Bosons with frustrated hopping on the sawtooth chain at filling 1

Each site of the infinite sawtooth chain (a base chain of A sites, with a tip B joined to both ends of each base bond) holds any number of bosons, n = b†b. An A site (1/2 of all) has 2 tip bonds and 2 base bonds, and a B site has 2 tip bonds.
H = Σ_tip K_ij + ¼ Σ_base K_ij + Σ u_i, with K_ij = b_i†b_j + h.c. and u = n(n − 1).
Bound e, the lowest energy per site at mean density ⟨n⟩ = 1.

Bounds and percentage ranges are rounded outwards (lower ends down, upper ends up). Gaps and other percentages come from the printed numbers.

Anderson's bound writes H as a sum of overlapping cluster Hamiltonians h, each at least its lowest level. A chemical potential handles the density: replacing u by v = u + n shifts e by 1. Each h conserves N = Σ n, so small N can be diagonalized (levels at or near the minimum are rounded down, to certified floors). For the tail of large N, h is bounded by a sum of one-site floors, since ±K_ij ≤ n_i + n_j.
A tip bond, from A to B, has h = K₁₂ + 0.4v₁ + ½v₂. On |0, 2⟩, |1, 1⟩, |2, 0⟩ it is [2, √2, 0; √2, 0.9, √2; 0, √2, 1.6]. For N = 0…3 the lowest levels are 0, −0.551, −0.7063, −0.437. For whole n the floor is 0.4n² − n ≥ 0.6n − 1.6 on A and 0.5n² − n ≥ 0.6n − 1.2 on B, so h ≥ 0.6N − 2.8, which is at least −0.4 from N = 4 on.
A base bond has h = ¼K₁₂ + 0.1(v₁ + v₂). On |0, 2⟩, |1, 1⟩, |2, 0⟩ it is [0.4, ¼√2, 0; ¼√2, 0.2, ¼√2; 0, ¼√2, 0.4]. For N = 0…3 the lowest levels are 0, −0.15, −0.21, −0.174. For whole n the floor is 0.1n² − 0.25n ≥ 0.1n − 0.3 on each end, so h ≥ 0.1N − 0.6, which is at least −0.2 from N = 4 on.
So e ≥ −1 − 0.7063 + 1/2 × (−0.21) ≥ −1.812.

For the star of bonds around an A site, let h be 0.91u + 0.71n at the centre, plus the mean of u + 0.83n + 2K over its 2 tip neighbours, plus the mean of 0.09u + 0.12n + 0.25K over its 2 base neighbours. For N = 0…8 the lowest levels are 0, −0.874, −1.361, −1.547, −1.604, −1.6063, −1.56, −1.468, −1.333, and none is below −1.154 from there to N = 12. For whole n the floor is 0.91n² − 2.45n ≥ 0.3n − 1.86 on the centre, 0.5n² − 1.085n ≥ 0.3n − 0.885 on each of 2 tips and 0.045n² − 0.11n ≥ 0.3n − 0.925 on each of 2 tips, so h ≥ 0.3N − 5.48, which is at least −1.58 from N = 13 on. The stars add up to H with u replaced by u + 0.83n, so e ≥ −0.83 + 1/2 × (−1.6063) ≥ −1.634.

Trial states bound e from above. The best Gutzwiller product of one-site states that was found has probabilities P(0), P(1), … ≈ 0.274, 0.530, 0.177, 0.018, 0.001, <0.001, … with |⟨b⟩| = 0.92 on A, and 0.232, 0.513, 0.221, 0.032, 0.002, <0.001, … with |⟨b⟩| = 0.98 on B; its phases are optimized over a 2-site cell. From its unrounded amplitudes, on-site energy 0.5643 and hopping −1.5968 give e ≤ −1.032. Products of clusters of 2 sites, holding 1/2 of the tip bonds, give −1.069. Matrix-product states of bond dimension 2, 4, 8 and 12 give −1.124, −1.139, −1.141 and −1.141.

In the table, a cluster's bonds first have equal weights within a class, each with its share of its ends. Then each u, n and bond gets its own weight. The chemical potential is optimized for every entry. Sectors up to the listed N (lower for a row's smaller clusters) are certified one by one. A star's rim is the bonds among its tips. An asterisk means that the tail's floor is reached, so a higher N could do better. Gaps from the reweighted bounds to −1.141 are relative to T = 1.62, the size of the hopping energy in the matrix-product state.
clusters | sites | N ≤ | states in the largest sector | e ≥ (equal) | e ≥ (reweighted) | gap | seconds
bonds | 2, 2 | 24 | 25 | −1.810 | −1.809 | 41% | 0.6
pairs of adjacent bonds of one class | 3, 3, 3 | 7 | 36 | −1.698 | −1.689 | 34% | 0.7
triangles | 3 | 7 | 36 | −1.234 | −1.234 | 5.7% | 0.07
stars | 5, 3 | 12 | 1820 | −1.654 | −1.634* | 30% | 8
stars with their rims | 5, 3 | 12 | 1820 | −1.203 | −1.181* | 2.5% | 8

For the stars with their rims, leaving the weights of n, of u or of the bonds unoptimized gives −1.187, −1.200 or −1.200. With all weights free, also making equivalent sites agree on every P(n) up to n = 4 gives −1.174. Thus −1.174 ≤ e ≤ −1.141, and the Gutzwiller bound is too high by 6.7% to 8.8% of T.

With the hopping scaled by s, using reweighted stars with their rims:
s | e ≥ | Gutzwiller e ≤ | its largest |⟨b⟩|
1/4 | −0.114 (limited by the tail) | −0.018 | 0.60
1/2 | −0.402 (limited by the tail) | −0.283 | 0.89
3/4 | −0.773 (limited by the tail) | −0.642 | 0.95
5/4 | −1.588 (limited by the tail) | −1.437 | 1.00
3/2 | −2.011 (limited by the tail) | −1.852 | 1.01
2 | −2.873 (limited by the tail) | −2.696 | 1.02
As e is concave in s, the true hopping energy at s = 1 is at least (−2.873 + 1.141)/1 = −1.732 and at most (−1.141 + 0.402)/0.5 = −1.478.